Deep tunnelling of PD₃ in the methylphosphonium ion

The PD₃ group of the methylphosphonium ion (SMILES C[PH3+]) turns about its P–C bond. In cm⁻¹, on 2π-periodic functions,

H = −6.79 d²/dφ² + V, V = 736(1 − cos 3φ)/2 + 6(1 − cos 6φ)/2.

V was fitted to MP2/def2-TZVPP energies along a relaxed scan, and F = 6.79 comes from the reduced moment of inertia; the rounded numbers define H.

The ground state, of energy E₀, has period 2π/3. The lowest level whose state gains a phase exp(2πi/3) over that angle lies higher by δ. Bound δ without subtracting two energies. All claims are about this model, not about experiment.

Bounds on E₀, δ and the integrals M and R are rounded outwards (lower ones down, upper ones up), but the tabulated q± and ψ± to the nearest. Ratios, percentages and bounds on δ come from the printed numbers.

Put θ = 3φ, let ψ be the ground state, and write M = ∫ψ² dθ and R = ∫ψ⁻² dθ over one period. Write the other state as fψ, with f(θ + 2π) = exp(2πi/3)f(θ). Then δ = min 61.11∫ψ²|f′|²/∫ψ²|f|². Over any period f changes by √3|f|, so by Cauchy–Schwarz 3|f|² ≤ R∫ψ²|f′|², and δ ≥ 183.33/(MR). Since 4·6 < 736, V rises all the way from θ = 0 to π, and ψ falls. Now try f = 1 + (exp(2πi/3) − 1)t, with t(θ) = R⁻¹∫₀^θ ψ⁻². It has |f|² = 1 − 3t(1 − t), and ψ²t ≤ θ/R up to π, so ∫ψ²|f|² ≥ M − 3π²/R and δ ≤ 183.33/(MR − 3π²).

A rough E₀ is enough. With c = cos θ, exp(1.63c) has local energy 211.6368 − 268.3907c + 156.3632c² ≥ 96.4, which is Barta's lower bound. The state cos^6(θ/2) has ⟨c⟩ = 6/7 and energy 61.11·6²/44 + 736/14 + 6·13/(7·8) ≈ 50.00 + 52.57 + 1.39. So 96.4 ≤ E₀ ≤ 104.

Start at the barrier top with ψ = 1, ψ′ = 0, and follow ψ″ = qψ, q = (V − E₀)/61.11, into the well. By Sturm's comparison a larger q makes ψ larger. On 8 steps of 22.5°, use q₊ = (max V − 96.4)/61.11 or q₋ = (min V − 104)/61.11, with values of ψ± at each step's end:

θ | V | q₋ | q₊ | ψ₋ | ψ₊
180° to 157.5° | 736.0 to 708.9 | 9.898 | 10.47 | 1.87 | 1.92
157.5° to 135° | 708.9 to 631.2 | 8.627 | 10.02 | 5.66 | 6.27
135° to 112.5° | 631.2 to 513.9 | 6.708 | 8.752 | 16.5 | 20.6
112.5° to 90° | 513.9 to 374.0 | 4.418 | 6.833 | 41.4 | 60.9
90° to 67.5° | 374.0 to 232.3 | 2.099 | 4.543 | 86.0 | 155
67.5° to 45° | 232.3 to 110.8 | 0.1110 | 2.224 | 143 | 325
45° to 22.5° | 110.8 to 28.9 | −1.229 | 0.2354 | 185 | 547
22.5° to 0° | 28.9 to 0.0 | −1.702 | −1.105 | held | 725

The first entries are cosh(3.146π/8) and cosh(3.235π/8). ψ₋ is held constant from the step on which it would turn down, since the true ψ keeps rising. Integrating exactly, M ≤ 2∫ψ₊² ≤ 535000 and R ≤ 2∫ψ₋⁻² ≤ 0.641, which already proves δ ≥ 0.000534 cm⁻¹. The table refines the steps, and its starred rows use 103.441 ≤ E₀ ≤ 103.444, from 9 plane waves and a Schur complement.

steps | M | R | δ | upper/lower | time
8 | [63100, 535000] | [0.619, 0.641] | [0.000534, 0.00470] | 8.8 | 1 ms
20 | [121000, 311000] | [0.6209, 0.6297] | [0.000936, 0.00245] | 2.6 | 2 ms
100 | [168000, 229000] | [0.6221, 0.6269] | [0.00127, 0.00176] | 1.39 | 8 ms
500 | [179000, 215000] | [0.6224, 0.6265] | [0.00136, 0.00165] | 1.21 | 40 ms
2500 | [182000, 213000] | [0.6225, 0.6265] | [0.00137, 0.00162] | 1.18 | 200 ms
2500* | [184000, 185300] | [0.626099, 0.626138] | [0.001580, 0.001592] | 1.0076 | 200 ms
20000* | [184540, 184710] | [0.6261151, 0.6261213] | [0.0015852, 0.0015871] | 1.0012 | 1.4 s

At 2500 steps the rough E₀ accounts for 95% of ln(upper/lower). In the end E₀ is known to 0.003 cm⁻¹ and δ to 1.9×10⁻⁶, or 0.12% of itself; subtraction would need both levels to 9 digits (uncertified, it gives 0.0015860). Half a tunnelling period of the PD₃ group in the methylphosphonium ion is about 1.1×10⁻⁸ s. Mathieu's deep-well formula 366.66·√(2/π)·s^(3/4)·exp(−4√s), with s = 736/61.11 ≈ 12.0439 and the term 6(1 − cos 6φ)/2 ignored, gives 0.00177, or 1.12 times the lower bound.

Gaps and ratios use the printed bounds unless stated. Intermediate decimals and uncertified values are each rounded from full precision. The final bounds are the row with 20000 steps, and the worked staircase is the first row.